Is there a gap in a weighted Fredkin chain?

Each site of an infinite chain has the states |u⟩, |d⟩, and H = Σhᵢ, where hᵢ acts on 3 consecutive sites as P₁ + P₂, with orthogonal projectors on
P₁: |udu⟩ − 2|uud⟩
P₂: |dud⟩ − 2|udd⟩
Bound Δ, the infimum of the positive spectrum over all finite defects and domain walls between zero-energy states.

All bounds are rounded outwards (lower ones down, upper ones up). The percentage width comes from the printed bounds, as does the percentage after “at least”, which is rounded down.

The moves conserve the count N(d). Up to period 3, the repeating patterns on which no term acts are u and d.

Upper bounds. H maps a finite defect in such patterns only to other shapes and positions of it, and any positive level among these is at least Δ (z is the Bloch phase per step, tried at ±1). A search of hundreds of defects for low levels gave this example:
- …uuu d uuu… only hops, in steps of 1. On it 5H = 5 − 2z − 2z⁻¹. At z = 1 this is 1/5.

On 4 sites, h₁+h₂ splits the strings on which it acts into connected classes:
uuud uudu uduu (and 1 more with this spectrum): [[4,−2,0], [−2,5,−2], [0,−2,1]]/5, eigenvalues 0, 3/5, 7/5
uudd udud: [[8,−4], [−4,2]]/5, eigenvalues 0, 2
uddu duud dudu: [[4,0,−2], [0,4,−2], [−2,−2,2]]/5, eigenvalues 0, 4/5, 6/5

On 5 sites, h₁+h₂+h₃ has these classes:
uuuud uuudu uuduu uduuu (and 1 more with this spectrum): [[4,−2,0,0], [−2,5,−2,0], [0,−2,5,−2], [0,0,−2,1]]/5, characteristic polynomial x(x − 1)(25x² − 50x + 17), eigenvalues 0, (5 − 2√2)/5, 1, (5 + 2√2)/5
uuudd uudud uuddu uduud ududu (and 1 more with this spectrum): [[8,−4,0,0,0], [−4,6,0,−2,0], [0,0,8,0,−4], [0,−2,0,5,−2], [0,0,−4,−2,3]]/5, characteristic polynomial x(625x⁴ − 3750x³ + 7775x² − 6350x + 1616), eigenvalues 0, 0.462, 1.18, 2.07, 2.28
udduu duuud duudu duduu (and 1 more with this spectrum): [[4,0,0,−2], [0,4,−2,0], [0,−2,5,−2], [−2,0,−2,2]]/5, characteristic polynomial x(x − 1)(5x² − 10x + 4), eigenvalues 0, (5 − √5)/5, 1, (5 + √5)/5

Lower bounds. Let εₘ be the least nonzero level of m consecutive terms with open ends. Terms more than 2 apart commute, so their products are ≥ 0, and ‖h‖ ≤ 1. Squaring the block and adding its translates, as Knabe did, then gives Δ ≥ (mεₘ − 2²)/(m − 2), which no length below makes positive. More flexibly, a semidefinite program makes Σᵢⱼhᵢhⱼ/(m − |i − j|) − γΣhᵢ/m + Y⊗1 − 1⊗Y ≥ 0 on the block, where Y acts on the excited states of m − 1 terms, within each class of strings that they connect. Over all translates Y cancels and only distant products are missing, so H² ≥ γH and Δ ≥ γ.
m | largest matrix | εₘ ≥ | in the class of | unknowns in Y | γ | seconds
3 | 5 | 0.4343 | uuuud | 10 | fails (≈ −0.17) | 0.01
4 | 9 | 0.3527 | uuuuud | 44 | 0.0977 | 0.03
5 | 14 | 0.3054 | uuuuddd | 168 | 0.113 | 0.06
6 | 28 | 0.2730 | uuuuuddd | 636 | 0.131 | 0.2
7 | 48 | 0.2421 | uuuuudddd | 2322 | 0.135 | 4
8 | 90 | 0.2283 | uuuuuudddd | 8564 | 0.137 | 97
9 | 165 | 0.2098 | uuuuuuddddd | – | not run | 0.3

What mattered at m = 6. Each version of that inequality is limited by a worst block state (uncertified), whose products at distance 0, 1, … add up to about the best γ, in units of its energy. With Y = 0 it has 13, 12, 25, 25, 12, 13% of its energy on successive terms (averaged over degenerate states), whereas Y forces equal shares.
version | % of its energy in the leading parts of h | products by distance | γ
Y = 0 | P₁: 50, P₂: 50 | 1.000, −0.226, −0.817, 0.012, 0.011, 0.0002 | none
no products beyond distance 2 | P₁: 50, P₂: 50 | 1.0000, −0.1582, −0.7925 | 0.0493
full | P₁: 50, P₂: 50 | 1.000, −0.146, −0.752, 0.020, 0.009, 0.0003 | 0.131

So 0.137 ≤ Δ ≤ 1/5, a width of 32% of the upper bound. The level ε₉ exceeds Δ by at least 4.9%.